Choosing moments to bound the energy of 9H-purine in the Pariser–Parr–Pople model

The molecule is C₅H₄N₄, with the SMILES c1ncc2nc[nH]c2n1. Its nine heavy atoms, numbered in that order, have one π orbital each, and the 10 bonds are 1–2–…–9, 1–9 and 4–8. The Hamiltonian is H = −t Σ hᵢⱼ + Σ εᵢnᵢ + U Σ nᵢ↑nᵢ↓ + Σ Vᵢⱼ(nᵢ − zᵢ)(nⱼ − zⱼ), where hᵢⱼ = Σσ (c†ᵢσ cⱼσ + h.c.) hops along a bond. Here t = 2.4 eV and U = 8 eV. The site energy εᵢ is −2 eV on nitrogens 2, 5 and 9, −8 eV on nitrogen 7, and 0 elsewhere. The core charge zᵢ is 2 on atom 7, and 1 elsewhere. The geometry is idealized as flat, with bonds of 1.4 Å and regular rings. The last sum has each pair of atoms once. At r Å apart, Vᵢⱼ is the screened form U/(2√(1 + 0.6117r²)) rounded to 0.01 eV, which at the shortest distances gives 2.70 eV at 1.40 Å, 1.97 eV at 2.265 Å and 1.87 eV at 2.42 Å.

E₀ is the lowest energy of this finite lattice model with 10 π electrons. Which of 10 families of constraints raise a lower bound on it most?

Bounds are rounded outwards (lower ones down, upper ones up), and in the table of candidates, shares between 1.5% and 2% are rounded down. Unless stated otherwise, gaps and percentages come from the printed numbers.

The Hückel levels are −9.444, −5.616, −4.412, −3.430, −1.962, 1.462, 2.048, 2.674 and 4.681 eV, so 10 free electrons close a shell below a gap of 3.424 eV, at a total of −49.73 eV. With the interaction, the best determinant found gives E₀ ≤ −31.503 eV, and a Lanczos vector of spin 0 over 15,876 determinants gives E₀ ≤ −32.961 eV. Their difference, 1.458 eV, serves as the correlation energy.

A ground state makes the matrix ⟨A†B⟩ positive semidefinite for A, B in any list of operators, and has ⟨A†(Σnᵢ − 10)⟩ = 0, so the least ⟨H⟩ under these conditions is a lower bound. The first list has 1, cᵢσ, nᵢ, nᵢ↑nᵢ↓, cᵢ↑cᵢ↓, the spins Sᵢ and their adjoints. Averaging over spin rotations leaves 270 unknown moments, and the bound is −41.300 eV. No state has the optimal moments found. They make atom 1 empty, single and double with probabilities p₀ = 0.0000, p₁ = 0.9998 and p₂ = 0.0002, for which Cauchy–Schwarz limits √(⟨h₁₂⟩² + ⟨h₁₉⟩²) to √(8p₁)(√p₀ + √p₂) = 0.04, yet they have √(1.258² + 1.391²) = 1.88.

At atom 4 the equations of motion are
  [c₄↑, H] = −2.4c₃↑ − 2.4c₅↑ − 2.4c₈↑ + 8n₄↓c₄↑ + φc₄↑,
  [n₄↓c₄↑, H] = 8n₄↓c₄↑ + φn₄↓c₄↑ − 2.4(n₄↓c₃↑ − S⁻₄c₃↓ + c†₃↓c₄↑c₄↓) − 2.4(n₄↓c₅↑ − S⁻₄c₅↓ + c†₅↓c₄↑c₄↓) − 2.4(n₄↓c₈↑ − S⁻₄c₈↓ + c†₈↓c₄↑c₄↓),
where φ = 2.7(n₃ − 1) + 2.7(n₅ − 1) + 2.7(n₈ − 1) + 1.97(n₆ − 1) + … is the potential of the other atoms.
They suggest some of these 10 candidates, each taken together with adjoints, spin-rotated images and i ↔ j:
- Hubbard operators: nᵢ↓cᵢ↑ on the 9 atoms
- bond hops: c†ᵢσ cⱼσ′ on the 10 bonds
- spin-dressed electrons: Sᶻᵢcⱼ↑ + S⁻ᵢcⱼ↓ on the 10 bonds
- charge-dressed electrons: nᵢcⱼ↑ on the 10 bonds
- pair-dressed holes: c†ⱼ↓cᵢ↑cᵢ↓ on the 10 bonds
- electron triples: cᵢ↑cᵢ↓cⱼ↑ on the 10 bonds
- assisted hops: Σσ (nᵢ,−σ − ½)c†ᵢσ cⱼσ on the 10 bonds
- distant spin dressings: Sᶻᵢcₖ↑ + S⁻ᵢcₖ↓ on the 13 pairs i, k two bonds apart
- distant hops: c†ᵢσ cₖσ′ on the 13 pairs i, k two bonds apart
- three-site density matrices: ρ ⪰ 0 on the 13 connected triples

Each round tries every candidate left. The table gives the share of the remaining gap that it closes, and the best is kept. A row ends when its family is kept, and too large means over 3500 moments. We stop after five rounds. Figures for sets whose bounds aren't printed use unrounded values.

candidate | round 1 | round 2 | round 3 | round 4 | round 5
Hubbard operators | 79% | 41% | 9% | 10% | 7%
bond hops | 80%
spin-dressed electrons | 0% | 31% | 5% | 5% | 11%
charge-dressed electrons | 45% | 8% | 0.3% | 0% | 0%
pair-dressed holes | 42% | 10% | 5% | <0.1% | 0%
electron triples | 0.2% | 7% | 4% | 1.5% | 0%
assisted hops | 36% | 19% | 32%
distant spin dressings | 0% | 3% | 0% | 0% | too large
distant hops | 3% | 54%
three-site density matrices | 68% | 16% | 23% | 20%

round | added | moments | largest block | seconds for the kept set | E₀ ≥ | gap/correlation energy
1 | bond hops | 667 | 38 | 0.3 | −34.634 | 115%
2 | distant hops | 1475 | 64 | 1.6 | −33.727 | 53%
3 | assisted hops | 2862 | 104 | 6.5 | −33.482 | 36%
4 | three-site density matrices | 3304 | 104 | 9.1 | −33.378 | 29%
5 | spin-dressed electrons | 3462 | 104 | 9.7 | −33.333 | 26%

The distant hops work together with the bond hops: they raise the bound by 0.247 eV in round 1, but by 0.907 eV in round 2. Once the bond hops are in, the gain from Hubbard operators falls from 6.563 eV to 0.684 eV. Leaving one family out of the final set multiplies its gap by 2.8 (bond hops), 1.40 (distant hops), 1.38 (assisted hops), 1.34 (three-site density matrices) and 1.12 (spin-dressed electrons).

Here are some uncertified moments of the optima found, beside the trial state's. Some spin correlations are left out.

moment | round 1 | round 2 | round 5 | trial state
⟨n₁⟩ | 0.915 | 0.906 | 0.896 | 0.884
⟨n₂⟩ | 1.188 | 1.176 | 1.181 | 1.186
⟨n₃⟩ | 0.939 | 0.922 | 0.914 | 0.901
⟨n₄⟩ | 1.002 | 1.003 | 1.003 | 1.007
⟨n₅⟩ | 1.225 | 1.238 | 1.246 | 1.252
⟨n₆⟩ | 0.954 | 0.947 | 0.941 | 0.938
⟨n₇⟩ | 1.617 | 1.645 | 1.661 | 1.669
⟨n₁↑n₁↓⟩ | 0.107 | 0.106 | 0.119 | 0.124
⟨n₂↑n₂↓⟩ | 0.262 | 0.255 | 0.274 | 0.285
⟨n₃↑n₃↓⟩ | 0.113 | 0.112 | 0.124 | 0.129
⟨n₄↑n₄↓⟩ | 0.154 | 0.163 | 0.181 | 0.197
⟨n₅↑n₅↓⟩ | 0.288 | 0.299 | 0.319 | 0.329
⟨n₆↑n₆↓⟩ | 0.125 | 0.134 | 0.141 | 0.146
⟨n₇↑n₇↓⟩ | 0.632 | 0.654 | 0.675 | 0.685
⟨h₁₂⟩ | 1.203 | 1.161 | 1.173 | 1.168
⟨h₁₉⟩ | 1.256 | 1.267 | 1.284 | 1.309
⟨h₂₃⟩ | 1.243 | 1.262 | 1.283 | 1.299
⟨h₃₄⟩ | 1.147 | 1.104 | 1.116 | 1.106
⟨h₄₅⟩ | 1.038 | 0.947 | 0.937 | 0.902
⟨h₄₈⟩ | 1.102 | 1.034 | 1.057 | 1.095
⟨h₅₆⟩ | 1.354 | 1.403 | 1.433 | 1.468
⟨S₁·S₂⟩ | – | – | −0.229 | −0.211
⟨S₁·S₉⟩ | – | – | −0.275 | −0.267
⟨S₂·S₃⟩ | – | – | −0.274 | −0.262
⟨S₃·S₄⟩ | – | – | −0.209 | −0.187
⟨S₄·S₅⟩ | – | – | −0.139 | −0.114
⟨S₄·S₈⟩ | – | – | −0.170 | −0.174

With the multipliers checked in interval arithmetic, the families kept give −33.333 ≤ E₀ ≤ −32.961 eV.